Ground-state phase diagram of the hard-core lattice gas on the triangular lattice

The infinite triangular lattice consists of the integer points (x, y), with metric R² = x² + xy + y². Each site has an occupation n = 0 or 1, and H = Σ V nᵢnⱼ − Σ μ nᵢ, counting each pair once, with couplings labelled by symmetry class. No two particles may form a pair of class 1 or 2.

class | R² | example | pairs per site
1 | 1 | (0,0) to (1,0) | 3
2 | 3 | (0,0) to (1,1) | 3
4 | 7 | (0,0) to (2,1) | 6
5 | 9 | (0,0) to (3,0) | 3

Bound the ground-state energy per site, E₀, for all real V₄, V₅ and μ.

With spatial averages θ = ⟨n⟩ and P = ⟨nᵢnⱼ⟩, the energy per site is E = −μθ + 6V₄P₄ + 3V₅P₅. An inequality that holds in every state of a small cluster can be averaged over all the cluster's symmetry images. That makes it a linear constraint on these moments in any configuration, periodic or not. Below, a, b, c, … are the values on a cluster's sites, in order, and brackets give the classes of their pairs.

On the 4-site cluster a (1,−1), b (0,0), c (3,0), d (0,1) [ab, ad, bd excluded; ac, cd in class 4; bc in 5], the integer N = a+b−c+d has ⟨N⟩ = 2θ and ⟨N²⟩ = 4θ − 4P₄ − 2P₅, so N(N−1) ≥ 0 gives L₁ = θ − 2P₄ − P₅ ≥ 0.
On the 8-site cluster a (0,−1), b (1,−1), c (−1,0), d (0,0), e (1,0), f (2,0), g (−1,1), k (0,1), add these lines, whose means follow the arrows:
  3f − (a + b + c + d + e + g + k) → −4θ
  −3(af + fg) → −6P₄
  −3cf → −3P₅
  ak + bg + ce − 3df → 0, in a further class 3, with R² = 4
Over 16 allowed states the least sum is −1, so L₂ = 1 − 4θ − 6P₄ − 3P₅ ≥ 0.
On a (1,−1), b (2,−1), c (0,0), d (1,0), e (2,0), f (3,0), g (0,1), k (1,1), l (2,1), m (0,2), add:
  7f − (a + b + c + d + e + g + k + l + m) → −2θ
  al + am + bm + cl − 7(af + fg) → −10P₄
  −7cf → −7P₅
  ak + bg + bl + ce + cm + em + gl − 7df → 0, in class 3
Over 31 allowed states the least sum is −1, so L₃ = 1 − 2θ − 10P₄ − 7P₅ ≥ 0.
On a (1,−1), b (2,−1), c (0,0), d (1,0), e (2,0), f (3,0), g (0,1), k (1,1), l (2,1), m (−1,2), o (0,2), p (1,2), add:
  2a − (d + e + g + k + l + o) → −4θ
  fo + lm − 2(al + ao) → −2P₄
  −(bm + cf) − 3ap → −5P₅
  eo + gl − 2ak → 0, in class 3
Over 58 allowed states the least sum is −1, so L₄ = 1 − 4θ − 2P₄ − 5P₅ ≥ 0.

These, with the obvious P₄ ≥ 0 and P₅ ≥ 0, enclose a polytope with 5 vertices. As E is linear, its least value at a vertex bounds E₀ from below.

vertex | k with Lₖ = 0 | θ | P₄ | P₅ | E
I | 1 | 0 | 0 | 0 | 0
II | 2, 4 | 1/4 | 0 | 0 | −μ/4
III | 2, 3, 4 | 1/6 | 1/36 | 1/18 | (V₄ + V₅ − μ)/6
IV | 1, 2, 3 | 1/7 | 1/14 | 0 | (3V₄ − μ)/7
V | 1, 3, 4 | 1/9 | 0 | 1/9 | (3V₅ − μ)/9

Periodic structures realize these:
I: the empty lattice.
II: particles only at (0,0), with periods (2,0), (0,2) (4-site 2×2 cell).
III: particles only where 2x − y ≡ 0 mod 6 (6-site cell).
IV: particles only where 2x − y ≡ 0 mod 7 (7-site √7×√7 cell).
V: particles only at (0,0), with periods (3,0), (0,3) (9-site 3×3 cell).

As all 5 are realized, the bound is always exact. A realized vertex is a ground state wherever no adjacent vertex (in brackets) is lower:
I: μ ≤ 0 (II), 3V₄ ≥ μ (IV), 3V₅ ≥ μ (V).
II: μ ≥ 0 (I), 2V₄ + 2V₅ + μ ≥ 0 (III), 4V₄ + μ ≥ 0 (IV), 12V₅ + 5μ ≥ 0 (V).
III: 2V₄ + 2V₅ + μ ≤ 0 (II), 11V₄ + μ ≥ 7V₅ (IV), 3V₅ + μ ≥ 3V₄ (V).
IV: μ ≥ 3V₄ (I), 4V₄ + μ ≤ 0 (II), 7V₅ ≥ 11V₄ + μ (III), 21V₅ + 2μ ≥ 27V₄ (V).
V: μ ≥ 3V₅ (I), 12V₅ + 5μ ≤ 0 (II), 3V₄ ≥ 3V₅ + μ (III), 27V₄ ≥ 21V₅ + 2μ (IV).

The last table starts from the box in which each moment has its own range, and admits the Lₖ by cluster size. It counts the region's vertices and those that a structure realizes. The searches whose results were kept took 0.2 s, with candidate clusters and inequalities already listed.

inequalities | vertices | realized | relative volume
none | 8 | 1 | 2720
up to 4 sites | 4 | 1 | 227
up to 8 sites | 4 | 3 | 1.16
up to 10 sites | 5 | 4 | 1.06
up to 12 sites | 5 | 5 | 1.00